What the relaxed density matrices get wrong

Example 1: BeN at 1.80 Å (doublet), in cc-pVDZ

BeN, with its nuclei 1.80 Å apart along z. We keep 7 electrons in 26 localized ROHF/cc-pVDZ orbitals of the doublet, and freeze 4 core electrons. Filled in Hartree–Fock: 1 = σ(Be–N), 2 = πx(Be–N), 3 = s(N). Half filled: 4 = py(N). Empty: 5 = py(Be), 6 = pz(Be), 7 = σ*(Be–N), 8 = πx*(Be–N). Outer (empty, and beyond the valence shells): 9–17 = s, px, py, pz, dxy, dyz, dz², dxz, dx²−y² on Be; 18–26 = s, px, py, pz, dxy, dyz, dz², dxz, dx²−y² on N.

H is the Hamiltonian in these orbitals, defined by its integrals rounded to doubles, and E₀ is its lowest doublet energy, in this finite basis and not the continuum. Energies are in millihartree, measured from the Hartree–Fock energy, rounded to −68.86329 hartree. Hartree–Fock means the solution that our iterations reach, which need not be the lowest. Bounds are proved, rounding errors included, and other numbers are only computed. The bounds are rounded outwards, and the windows between them come from the printed numbers. A solve can stop short of its optimum, usually by under 0.1 millihartree, so two solves of the same program can differ slightly.

A lower bound L comes from a semidefinite program that writes H − L as a sum of squares, plus terms that vanish at this electron number and spin. The P, Q and G conditions supply the squares O†O in which O is a sum of terms a_p a_q (P), of terms a†_p a†_q (Q), or of terms a†_p a_q and a constant (G). The T2′ condition supplies (C + u)†(C + u) + (C + v)(C + v)†, whose three-body parts cancel. Here C is a sum of cubic terms a†_p a_q a_r, and u and v are sums of single annihilators. The T1 condition supplies C†C + CC† with C a sum of terms a_p a_q a_r. We take the state with S_z = S, and call cubic terms doublet or quartet as they change S_z by ½ or 3/2. The quartet part of T2′ has no u or v, so it is plain T2. The dual program minimizes the energy over one- and two-electron density matrices that give the vanishing terms a zero mean and no allowed square a negative one. No real state need have these relaxed density matrices. A square's mean is a quadratic form in its coefficients, so each condition says that this form's matrix has no negative eigenvalue. To write it, we normal-order the terms with respect to Hartree–Fock, and count distinct products of spin-orbital operators as orthonormal.

An upper bound comes from a trial state, for which we try two or more choices of orbitals and starting point, suggested by a rough solve with the whole T2′ doublet, and keep the most promising. Apart from the bound, we compute the state's second-order perturbation correction, from a random sample of its terms if there are too many to sum. After the rough solve, each solve starts near the trial state's density matrices or from an earlier solution, so a relaxed value that hardly affects the lower bound can stay too close to the trial state's.

A selected-CI trial state of about 1.7 million determinants in natural orbitals gives E₀ ≤ −249.7, and second-order perturbation theory would lower its energy by less than 0.01. In the tables of lower bounds, each row adds its own conditions to P, Q and G. T2′ there means its doublet part. Some rows restrict the index triples pqr of C, but not u and v. Occupied means filled or half filled in Hartree–Fock, and outer orbitals are the empty ones beyond the valence shells. Before the bound comes the lowest eigenvalue of the added matrix at the relaxed density matrices of P, Q and G, in thousandths. A negative eigenvalue is a violation, and any above −0.05 is shown as 0.
conditions | T2′ triples | lowest eigenvalue | E₀ ≥ | window
(a) P, Q and G alone | 0 | – | −301.7 | 52.0
(b) T2 quartet | – | −16.2 | −291.6 | 41.9
(c) T2′ with at least two indices occupied | 1120 | −13.7 | −289.9 | 40.2
(d) T2′ with at most one outer index | 3968 | −48.7 | −259.2 | 9.5
(e) T2′ in full | 17576 | −51.6 | −252.6 | 2.9

To see how each relaxation gets below the truth, we compare its density matrices with the trial state's, which are themselves only approximate. Write H as its Hartree–Fock energy plus the Fock operator and the repulsion, both normal-ordered with respect to Hartree–Fock. The class (pq|rs) holds the repulsion's terms that move one electron from q to p and another from s to r, and their adjoints, where f is a filled spin orbital and e an empty one. These are their means.
part of H | trial state | (a) | (b) | (c) | (d) | (e)
Fock operator | 664.0 | 679.6 | 681.1 | 680.3 | 672.7 | 668.5
(fe|fe), double excitations | −157.8 | −295.0 | −282.0 | −259.7 | −191.9 | −171.1
(fe|ef), exchange between a hole and a particle | 103.2 | 130.3 | 128.4 | 128.9 | 110.4 | 105.5
(ff|ee), attraction between a hole and a particle | −1100.5 | −1175.9 | −1171.8 | −1158.6 | −1112.8 | −1108.5
(ff|ff), scattering of two holes | 289.7 | 326.4 | 324.1 | 317.6 | 295.9 | 292.4
(ee|ee), scattering of two particles | 222.7 | 279.3 | 273.4 | 265.7 | 234.7 | 228.3
(ff|fe), a hole making a particle–hole pair | −240.6 | −177.5 | −177.5 | −189.8 | −222.4 | −230.9
(ee|fe), a particle making a particle–hole pair | −30.5 | −68.9 | −67.1 | −74.3 | −45.8 | −36.5
total, before rounding | −249.7 | −301.7 | −291.2 | −289.9 | −259.2 | −252.3

The Fock operator charges for moving electrons. These are the changes in occupation from Hartree–Fock, in thousandths, for some of the orbitals.
orbital | trial state | (a) | (b) | (c) | (d) | (e)
1 σ(Be–N) | −251 | −286 | −296 | −284 | −259 | −256
2 πx(Be–N) | −1026 | −845 | −841 | −889 | −980 | −1004
3 s(N) | −54 | −80 | −80 | −72 | −61 | −59
4 py(N) | −11 | 153 | 155 | 112 | 30 | 12
5 py(Be) | 12 | 64 | 68 | 62 | 29 | 21
6 pz(Be) | 589 | 374 | 373 | 407 | 524 | 558
7 σ*(Be–N) | 638 | 473 | 472 | 513 | 591 | 617
8 πx*(Be–N) | 27 | 60 | 63 | 61 | 39 | 33
9 outer s(Be) | 9.5 | 6.2 | 6.3 | 7.2 | 9.9 | 9.1
10 outer px(Be) | 0.8 | 1.4 | 1.4 | 1.4 | 1.4 | 0.9
13 outer dxy(Be) | 0.5 | 1.0 | 1.0 | 1.0 | 0.9 | 0.6
18 outer s(N) | 7.5 | 7.2 | 7.1 | 7.8 | 8.4 | 7.4
19 outer px(N) | 6.2 | 9.0 | 8.9 | 8.8 | 7.5 | 6.5
22 outer dxy(N) | 4.0 | 5.9 | 5.5 | 5.1 | 4.4 | 4.1

Next we sort the amplitudes ⟨a†_a↑ a†_b↓ a_j↓ a_i↑⟩ of the double excitations by their size in the trial state. The entries are the sums of their squares, in thousandths.
size (leaving out those under 0.0003) | number | trial state | (a) | (b) | (c) | (d) | (e)
over 0.03 | 3 | 17.2 | 14.4 | 14.7 | 14.5 | 15.6 | 16.0
0.01 to 0.03 | 52 | 12.6 | 48.3 | 44.1 | 37.0 | 16.2 | 13.6
0.003 to 0.01 | 238 | 7.75 | 20.6 | 18.7 | 16.3 | 9.47 | 8.16
0.001 to 0.003 | 420 | 1.52 | 5.84 | 5.01 | 3.78 | 2.01 | 1.58
0.0003 to 0.001 | 330 | 0.13 | 1.3 | 0.91 | 0.64 | 0.24 | 0.14

Last, in each class, some of the single means that P, Q and G get most wrong. Each is of a†_p↑ a†_r↓ a_s↓ a_q↑, normal-ordered and in thousandths, and comes after its coefficient (pq|rs) in H.

Double excitations:
p,q,r,s | (pq|rs) | trial state | (a) | (b) | (c) | (d) | (e)
1,6,1,6: σ(Be–N), pz(Be), σ(Be–N), pz(Be) | 48 | −24.1 | −63.2 | −56.8 | −51.7 | −31.6 | −27.5
1,6,1,7: σ(Be–N), pz(Be), σ(Be–N), σ*(Be–N) | −16 | −20.4 | 31.0 | 30.6 | 20.6 | −6.3 | −13.5
1,7,1,7: σ(Be–N), σ*(Be–N), σ(Be–N), σ*(Be–N) | 125 | −19.9 | −102.5 | −102.7 | −93.7 | −40.5 | −29.8
1,7,3,6: σ(Be–N), σ*(Be–N), s(N), pz(Be) | 47 | −12.0 | −48.2 | −47.4 | −43.8 | −21.2 | −16.3
1,7,3,7: σ(Be–N), σ*(Be–N), s(N), σ*(Be–N) | 5 | −17.9 | 17.9 | 18.5 | 12.7 | −8.7 | −13.0
2,8,1,7: πx(Be–N), πx*(Be–N), σ(Be–N), σ*(Be–N) | 75 | −12.1 | −55.1 | −54.7 | −48.6 | −22.2 | −17.4

Exchange between a hole and a particle:
p,q,r,s | (pq|rs) | trial state | (a) | (b) | (c) | (d) | (e)
2,5,4,2: πx(Be–N), py(Be), py(N), πx(Be–N) | −6 | −3.3 | 18.5 | 22.5 | 15.1 | 2.6 | −0.3
2,6,7,2: πx(Be–N), pz(Be), σ*(Be–N), πx(Be–N) | 4 | −122.7 | −74.6 | −70.0 | −84.4 | −107.9 | −115.6
6,2,2,6: pz(Be), πx(Be–N), πx(Be–N), pz(Be) | 9 | 142.5 | 84.7 | 81.1 | 93.1 | 123.9 | 133.1
7,2,2,7: σ*(Be–N), πx(Be–N), πx(Be–N), σ*(Be–N) | 24 | 103.5 | 60.0 | 56.0 | 67.9 | 89.4 | 96.8

Attraction between a hole and a particle:
p,q,r,s | (pq|rs) | trial state | (a) | (b) | (c) | (d) | (e)
6,6,2,2: pz(Be), pz(Be), πx(Be–N), πx(Be–N) | 272 | −135.4 | −78.5 | −82.6 | −87.5 | −118.5 | −128.2
6,7,2,2: pz(Be), σ*(Be–N), πx(Be–N), πx(Be–N) | 37 | 144.6 | 89.7 | 92.9 | 99.2 | 128.7 | 137.5

Scattering of two holes:
p,q,r,s | (pq|rs) | trial state | (a) | (b) | (c) | (d) | (e)
1,1,1,1: σ(Be–N), σ(Be–N), σ(Be–N), σ(Be–N) | 422 | 11.8 | 62.6 | 59.3 | 53.9 | 24.5 | 17.6
1,2,2,1: σ(Be–N), πx(Be–N), πx(Be–N), σ(Be–N) | 28 | 62.7 | 37.5 | 39.0 | 42.0 | 54.1 | 58.8
4,4,2,2: py(N), py(N), πx(Be–N), πx(Be–N) | 543 | 176.0 | 112.6 | 121.2 | 130.6 | 161.3 | 169.4

Scattering of two particles:
p,q,r,s | (pq|rs) | trial state | (a) | (b) | (c) | (d) | (e)
5,5,4,4: py(Be), py(Be), py(N), py(N) | 285 | 1.5 | 17.1 | 15.8 | 13.2 | 6.1 | 4.0
6,6,4,4: pz(Be), pz(Be), py(N), py(N) | 271 | 84.9 | 59.9 | 63.1 | 63.2 | 75.4 | 81.7
7,6,4,4: σ*(Be–N), pz(Be), py(N), py(N) | 40 | −78.5 | −62.4 | −65.0 | −64.8 | −71.0 | −76.4
7,7,6,6: σ*(Be–N), σ*(Be–N), pz(Be), pz(Be) | 301 | 79.4 | 55.6 | 53.8 | 58.5 | 72.7 | 76.0

A hole making a particle–hole pair:
p,q,r,s | (pq|rs) | trial state | (a) | (b) | (c) | (d) | (e)
1,6,2,2: σ(Be–N), pz(Be), πx(Be–N), πx(Be–N) | 49 | −129.0 | −82.8 | −77.9 | −92.4 | −116.0 | −121.2
1,7,2,2: σ(Be–N), σ*(Be–N), πx(Be–N), πx(Be–N) | −146 | 220.6 | 162.8 | 157.0 | 176.6 | 204.2 | 210.7
4,2,2,4: py(N), πx(Be–N), πx(Be–N), py(N) | 29 | −156.9 | −89.2 | −84.4 | −102.8 | −134.7 | −145.3
4,5,2,2: py(N), py(Be), πx(Be–N), πx(Be–N) | −79 | 7.9 | −31.0 | −30.7 | −21.9 | −1.9 | 2.1

A particle making a particle–hole pair:
p,q,r,s | (pq|rs) | trial state | (a) | (b) | (c) | (d) | (e)
4,6,6,4: py(N), pz(Be), pz(Be), py(N) | 8 | 145.5 | 86.9 | 83.4 | 95.1 | 126.6 | 136.2
4,6,7,4: py(N), pz(Be), σ*(Be–N), py(N) | 4 | −124.9 | −75.9 | −71.5 | −85.0 | −109.8 | −117.8
7,4,4,7: σ*(Be–N), py(N), py(N), σ*(Be–N) | 25 | 105.3 | 60.8 | 56.9 | 67.8 | 90.7 | 98.6

With P, Q and G alone, 15 of the 26 errors here that have a nonzero coefficient lower the energy. Over whole classes, that relaxation's errors are 15.6 in the Fock operator, −137.2 in the double excitations, 27.1 in the exchange, −75.4 + 36.7 + 56.6 = 17.9 in the attraction and scattering together, and 63.1 − 38.4 = 24.7 in the last two classes.

Example 2: HBe···Cl···H with Cl 2.67 Å from Be and 1.56 Å from H4 (doublet), in 6-31G

The definitions and methods carry over from above, with every symbol now referring to this example.

The reacting complex HBe···Cl···H, with Cl 2.67 Å from Be and 1.56 Å from H4, in a straight line. Its nuclei are fixed at these points, in Å:
Cl 0 0 0.568
Be 0 0 −2.102
H3 0 0 −3.381
H4 0 0 2.128
We keep 11 electrons in 20 localized ROHF/6-31G orbitals of the doublet, and freeze 12 core electrons. Filled in Hartree–Fock: 1 = s(Cl), 2 = px(Cl), 3 = py(Cl), 4 = σ(Cl–H4), 5 = σ(Be–H3). Half filled: 6 = sp(Be) + s(H4). Empty: 7 = σ*(Be–Cl–H4), 8 = px(Be), 9 = py(Be), 10 = σ*(Be–H3). Outer (empty, and beyond the valence shells): 11–14 = s, px, py, pz on Cl; 15–18 = s, px, py, pz on Be; 19 = s on H3; 20 = s on H4.

Energies are in millihartree, measured from the Hartree–Fock energy, rounded to −475.13998 hartree.

A selected-CI trial state of about 2 million determinants in localized orbitals gives E₀ ≤ −101.0, and second-order perturbation theory would lower its energy by less than 0.01.
conditions | T2′ triples | lowest eigenvalue | E₀ ≥ | window
(a) P, Q and G alone | 0 | – | −116.3 | 15.3
(b) T1 | – | −5.2 | −110.4 | 9.4
(c) T2′ with at least one index occupied | 5256 | −17.3 | −101.9 | 0.9
(d) T2′ in full | 8000 | −17.9 | −101.5 | 0.5

part of H | trial state | (a) | (b) | (c) | (d)
Fock operator | 143.6 | 177.9 | 167.6 | 147.7 | 145.4
(fe|fe), double excitations | −189.3 | −218.6 | −207.2 | −190.8 | −190.0
(fe|ef), exchange between a hole and a particle | 32.1 | 39.6 | 36.8 | 32.6 | 32.2
(ff|ee), attraction between a hole and a particle | −160.0 | −271.8 | −237.7 | −165.9 | −162.3
(ff|ff), scattering of two holes | 39.7 | 86.7 | 73.1 | 41.3 | 40.2
(ee|ee), scattering of two particles | 40.5 | 84.3 | 70.1 | 42.0 | 41.0
(ff|fe), a hole making a particle–hole pair | −5.4 | −11.0 | −9.8 | −5.9 | −5.6
(ee|fe), a particle making a particle–hole pair | −2.4 | −3.4 | −3.3 | −2.7 | −2.5
total, before rounding | −101.1 | −116.4 | −110.4 | −101.8 | −101.5
A total can fall slightly below its proved lower bound, as the relaxed density matrices aren't fully converged.

These are the changes in occupation from Hartree–Fock, in thousandths, for some of the orbitals.
orbital | trial state | (a) | (b) | (c) | (d)
1 s(Cl) | −14 | −18 | −16 | −14 | −14
2 px(Cl) | −14 | −25 | −24 | −15 | −15
4 σ(Cl–H4) | −68 | −70 | −72 | −69 | −69
5 σ(Be–H3) | −40 | −47 | −44 | −41 | −41
6 sp(Be) + s(H4) | −15 | −23 | −20 | −17 | −16
7 σ*(Be–Cl–H4) | 80 | 90 | 91 | 82 | 80
8 px(Be) | 14 | 22 | 20 | 15 | 14
10 σ*(Be–H3) | 17 | 19 | 18 | 17 | 17
11 outer s(Cl) | 7 | 11 | 9 | 7 | 7
12 outer px(Cl) | 11 | 13 | 12 | 11 | 11
15 outer s(Be) | 2.7 | 3.3 | 3.3 | 2.7 | 2.7
16 outer px(Be) | 0.3 | 0.5 | 0.5 | 0.4 | 0.4
19 outer s(H3) | 2.4 | 2.7 | 2.7 | 2.4 | 2.4

Next we sort the amplitudes ⟨a†_a↑ a†_b↓ a_j↓ a_i↑⟩ of the double excitations by their size in the trial state.
size (leaving out those under 0.0003) | number | trial state | (a) | (b) | (c) | (d)
over 0.03 | 13 | 49.7 | 56.7 | 54.8 | 50.2 | 49.8
0.01 to 0.03 | 51 | 16.4 | 28.1 | 22.5 | 16.8 | 16.6
0.003 to 0.01 | 194 | 6.23 | 13.3 | 10.1 | 6.44 | 6.34
0.001 to 0.003 | 351 | 1.14 | 5.45 | 3.29 | 1.23 | 1.19
0.0003 to 0.001 | 593 | 0.21 | 1.6 | 0.81 | 0.24 | 0.23

Last, in each class, some of the single means that P, Q and G get most wrong.

Double excitations:
p,q,r,s | (pq|rs) | trial state | (a) | (b) | (c) | (d)
1,7,1,7: s(Cl), σ*(Be–Cl–H4), s(Cl), σ*(Be–Cl–H4) | 48 | −23.2 | −41.2 | −30.2 | −23.5 | −23.4
1,7,1,14: s(Cl), σ*(Be–Cl–H4), s(Cl), outer pz(Cl) | −21 | 8.7 | 21.0 | 14.7 | 8.8 | 8.8
1,13,1,13: s(Cl), outer py(Cl), s(Cl), outer py(Cl) | 31 | −10.6 | −25.8 | −18.5 | −10.8 | −10.8
1,13,3,6: s(Cl), outer py(Cl), py(Cl), [sp(Be) + s(H4)] | 10 | −6.6 | −18.3 | −12.7 | −6.9 | −6.8
2,11,2,11: px(Cl), outer s(Cl), px(Cl), outer s(Cl) | 26 | −15.1 | −33.2 | −23.2 | −15.5 | −15.4
5,8,2,6: σ(Be–H3), px(Be), px(Cl), [sp(Be) + s(H4)] | 2 | −3.0 | −17.1 | −14.5 | −3.7 | −3.4
5,7,3,9: σ(Be–H3), σ*(Be–Cl–H4), py(Cl), py(Be) | 0 | 0.1 | 16.2 | 8.7 | 0.2 | 0.1
6,7,3,9: [sp(Be) + s(H4)], σ*(Be–Cl–H4), py(Cl), py(Be) | 8 | −22.8 | −45.5 | −40.3 | −24.6 | −23.6
6,8,4,12: [sp(Be) + s(H4)], px(Be), σ(Cl–H4), outer px(Cl) | −2 | 1.7 | 13.1 | 5.9 | 1.8 | 1.7

Exchange between a hole and a particle:
p,q,r,s | (pq|rs) | trial state | (a) | (b) | (c) | (d)
3,9,6,4: py(Cl), py(Be), [sp(Be) + s(H4)], σ(Cl–H4) | −2 | −3.1 | −6.6 | −5.6 | −3.3 | −3.2
6,7,7,4: [sp(Be) + s(H4)], σ*(Be–Cl–H4), σ*(Be–Cl–H4), σ(Cl–H4) | 38 | −5.0 | −7.0 | −6.5 | −5.3 | −5.0

Attraction between a hole and a particle:
p,q,r,s | (pq|rs) | trial state | (a) | (b) | (c) | (d)
6,6,6,6: [sp(Be) + s(H4)], [sp(Be) + s(H4)], [sp(Be) + s(H4)], [sp(Be) + s(H4)] | 355 | −14.3 | −19.2 | −18.1 | −14.9 | −14.5
6,6,7,7: [sp(Be) + s(H4)], [sp(Be) + s(H4)], σ*(Be–Cl–H4), σ*(Be–Cl–H4) | 261 | −4.5 | −9.5 | −7.4 | −5.0 | −4.6
7,7,3,3: σ*(Be–Cl–H4), σ*(Be–Cl–H4), py(Cl), py(Cl) | 367 | −1.8 | −6.5 | −6.9 | −2.0 | −1.9
7,7,5,5: σ*(Be–Cl–H4), σ*(Be–Cl–H4), σ(Be–H3), σ(Be–H3) | 145 | −1.9 | −12.8 | −9.7 | −2.3 | −2.1

Scattering of two holes:
p,q,r,s | (pq|rs) | trial state | (a) | (b) | (c) | (d)
5,5,2,2: σ(Be–H3), σ(Be–H3), px(Cl), px(Cl) | 141 | 0.1 | 7.5 | 5.3 | 0.3 | 0.2
5,5,3,3: σ(Be–H3), σ(Be–H3), py(Cl), py(Cl) | 141 | 0.1 | 7.5 | 5.3 | 0.3 | 0.2
6,6,2,2: [sp(Be) + s(H4)], [sp(Be) + s(H4)], px(Cl), px(Cl) | 246 | 1.2 | 8.1 | 5.6 | 1.7 | 1.4
6,6,5,5: [sp(Be) + s(H4)], [sp(Be) + s(H4)], σ(Be–H3), σ(Be–H3) | 262 | 11.1 | 19.6 | 15.9 | 11.8 | 11.4

Scattering of two particles:
p,q,r,s | (pq|rs) | trial state | (a) | (b) | (c) | (d)
7,7,6,6: σ*(Be–Cl–H4), σ*(Be–Cl–H4), [sp(Be) + s(H4)], [sp(Be) + s(H4)] | 261 | 15.9 | 20.8 | 20.1 | 16.3 | 16.0
7,7,8,8: σ*(Be–Cl–H4), σ*(Be–Cl–H4), px(Be), px(Be) | 179 | 0.9 | 4.3 | 4.0 | 1.2 | 1.0
7,7,13,13: σ*(Be–Cl–H4), σ*(Be–Cl–H4), outer py(Cl), outer py(Cl) | 310 | 1.1 | 3.6 | 2.6 | 1.2 | 1.1

A hole making a particle–hole pair:
p,q,r,s | (pq|rs) | trial state | (a) | (b) | (c) | (d)
4,7,5,5: σ(Cl–H4), σ*(Be–Cl–H4), σ(Be–H3), σ(Be–H3) | 11 | 1.4 | −1.4 | −0.7 | 1.4 | 1.4
6,6,4,6: [sp(Be) + s(H4)], [sp(Be) + s(H4)], σ(Cl–H4), [sp(Be) + s(H4)] | −30 | 7.5 | 10.8 | 9.8 | 8.0 | 7.5

A particle making a particle–hole pair:
p,q,r,s | (pq|rs) | trial state | (a) | (b) | (c) | (d)
5,8,6,8: σ(Be–H3), px(Be), [sp(Be) + s(H4)], px(Be) | 23 | −2.5 | −4.6 | −4.2 | −2.7 | −2.6
7,7,4,6: σ*(Be–Cl–H4), σ*(Be–Cl–H4), σ(Cl–H4), [sp(Be) + s(H4)] | 41 | −11.6 | −14.6 | −14.2 | −12.1 | −11.6
7,11,5,7: σ*(Be–Cl–H4), outer s(Cl), σ(Be–H3), σ*(Be–Cl–H4) | −1 | 0.1 | 2.2 | 0.2 | 0.1 | 0.1

With P, Q and G alone, 18 of the 26 errors here that have a nonzero coefficient lower the energy. Over whole classes, that relaxation's errors are 34.3 in the Fock operator, −29.3 in the double excitations, 7.5 in the exchange, −111.8 + 47.0 + 43.8 = −21.0 in the attraction and scattering together, and −5.6 − 1.0 = −6.6 in the last two classes.